Building the Kantorovich potential of three electrons on 9 sites of a triangular lattice

A finite lattice model has three electrons, at most one per site. Along two unit vectors at 60°, the sites are A (2,0), B (2,1), C (3,1), D (0,2), E (1,2), F (2,2), G (3,2), H (1,3), J (2,3):

    A
     B C
  D E F G
     H J

The Coulomb pair energy 120/r is rounded to w = 120, 69, 60, 45, 40 at squared distances r² = 1, 3, 4, 7, 9. The mean occupations are ρ = A 0.2, B 0.1, C 0.3, D 0.3, E 0.2, F 0.6, G 0.6, H 0.5, J 0.2. A plan is a mixture of configurations (lists of occupied sites) with these means, and V is the least mean repulsion of any plan. No quantum state with these occupations has less.

The pair energies are
    B   C  D   E   F   G   H   J
A 120  69 60  69  60  45  45  40
B     120 69 120 120  69  69  60
C         45  69 120 120  60  69
D            120  60  40  69  45
E                120  60 120  69
F                    120 120 120
G                         69 120
H                            120

Given any potential u on the sites, call a configuration's repulsion minus its sum of u its net energy. If c is the lowest of the 84 net energies, averaging gives V ≥ c + Σ u_i ρ_i. Start from the Fermi–Amaldi potential, 2/3 of Σ_{j≠i} w_ij ρ_j, rounded: u = A 105, B 176, C 161, D 107, E 176, F 172, G 138, H 144, J 177. The lowest is CEJ, with c = 207 − 161 − 176 − 177 = −307, so V ≥ −307 + 447.6 = 140.6.

If every lowest configuration has at most k electrons in a set S, but ρ(S) > k, raising u on S by δ gains δ(ρ(S) − k), until a fuller configuration ties. Each step scans many sets for an S with a large gain. It lists the configurations that are lowest, then one that ties with them soonest and its present net energy. A site written twice counts double, and is raised by 2δ.
1. S = FG has ρ = 1.2 but gets none from CEJ. DFG has 2 there, at 220 − 107 − 172 − 138 = −197, so δ = 110/2 = 55. Now u = (105, 176, 161, 107, 176, 227, 193, 144, 177), c = −307, V ≥ 206.6.
2. S = CFH has ρ = 1.4 but gets 1 from CEJ, DFG. CDF has 2 there, at 225 − 161 − 107 − 227 = −270, so δ = 37. Now u = (105, 176, 198, 107, 176, 264, 193, 181, 177), c = −344, V ≥ 221.4.
3. S = ADEH has ρ = 1.2 but gets 1 from CDF, CEJ, DFG. AFH has 2 there, at 225 − 105 − 264 − 181 = −325, so δ = 19. Now u = (124, 176, 198, 126, 195, 264, 193, 200, 177), c = −363, V ≥ 225.2.
4. S = EFGHJ has ρ = 2.1 but gets at most 2 from AFH, CDF, CEJ, DFG. EFG has 3 there, at 300 − 195 − 264 − 193 = −352, so δ = 11. Now u = (124, 176, 198, 126, 206, 275, 204, 211, 188), c = −385, V ≥ 226.3.
5. S = ACG has ρ = 1.1 but gets 1 from AFH, CEJ, DFG, EFG. AGH has 2 there, at 159 − 124 − 204 − 211 = −380, so δ = 5. Now u = (129, 176, 203, 126, 206, 275, 209, 211, 188), c = −390, V ≥ 226.8.
6. S = BCFGHJ has ρ = 2.3 but gets 2 from AFH, AGH, CEJ, DFG, EFG. BGH has 3 there, at 207 − 176 − 209 − 211 = −389, so δ = 1. Now u = (129, 177, 204, 126, 206, 276, 210, 212, 189), c = −392, V ≥ 227.1.
7. S = FGHJJ has ρ = 2.1 but gets 2 from AFH, AGH, BGH, CEJ, CFH, DFG, EFG. FGH has 3 there, at 309 − 276 − 210 − 212 = −389, so δ = 3. Now u = (129, 177, 204, 126, 206, 279, 213, 215, 195), c = −398, V ≥ 227.4.

The lowest configurations can now be mixed into ρ, and such a plan attains the bound:
probability | configuration | repulsion | sum of u
0.3 | DFG | 60 + 40 + 120 = 220 | 618
0.2 | CEJ | 69 + 69 + 69 = 207 | 605
0.1 | AFH | 60 + 45 + 120 = 225 | 623
0.1 | AGH | 45 + 45 + 69 = 159 | 557
0.1 | BGH | 69 + 69 + 69 = 207 | 605
0.1 | CFH | 120 + 60 + 120 = 300 | 698
0.1 | FGH | 120 + 120 + 69 = 309 | 707
Hence V = 0.3·220 + 0.2·207 + 0.1·225 + 0.1·159 + 0.1·207 + 0.1·300 + 0.1·309 = 227.4, which is 108.1 below the mean field, Σ_{i<j} w_ij ρ_i ρ_j = 335.5. Relative to that 108.1, the gap was 80% initially, 5.6% after step 2, 1.0% after step 4 and 0.28% after step 6.

Other starting points would have given:
trial potential | u, rounded | lowest | V ≥ | gap
zero | 0, 0, 0, 0, 0, 0, 0, 0, 0 | ADG, ADJ | 145 | 76%
the Hartree potential Σ_{j≠i} w_ij ρ_j | 158, 265, 241, 160, 264, 258, 206, 216, 266 | CEJ | 106.8 | 112%
the potential of ρ less the one unit of charge nearest the site (its own first) | 100, 157, 157, 101, 168, 210, 158, 156, 170 | CEJ | 191.5 | 33%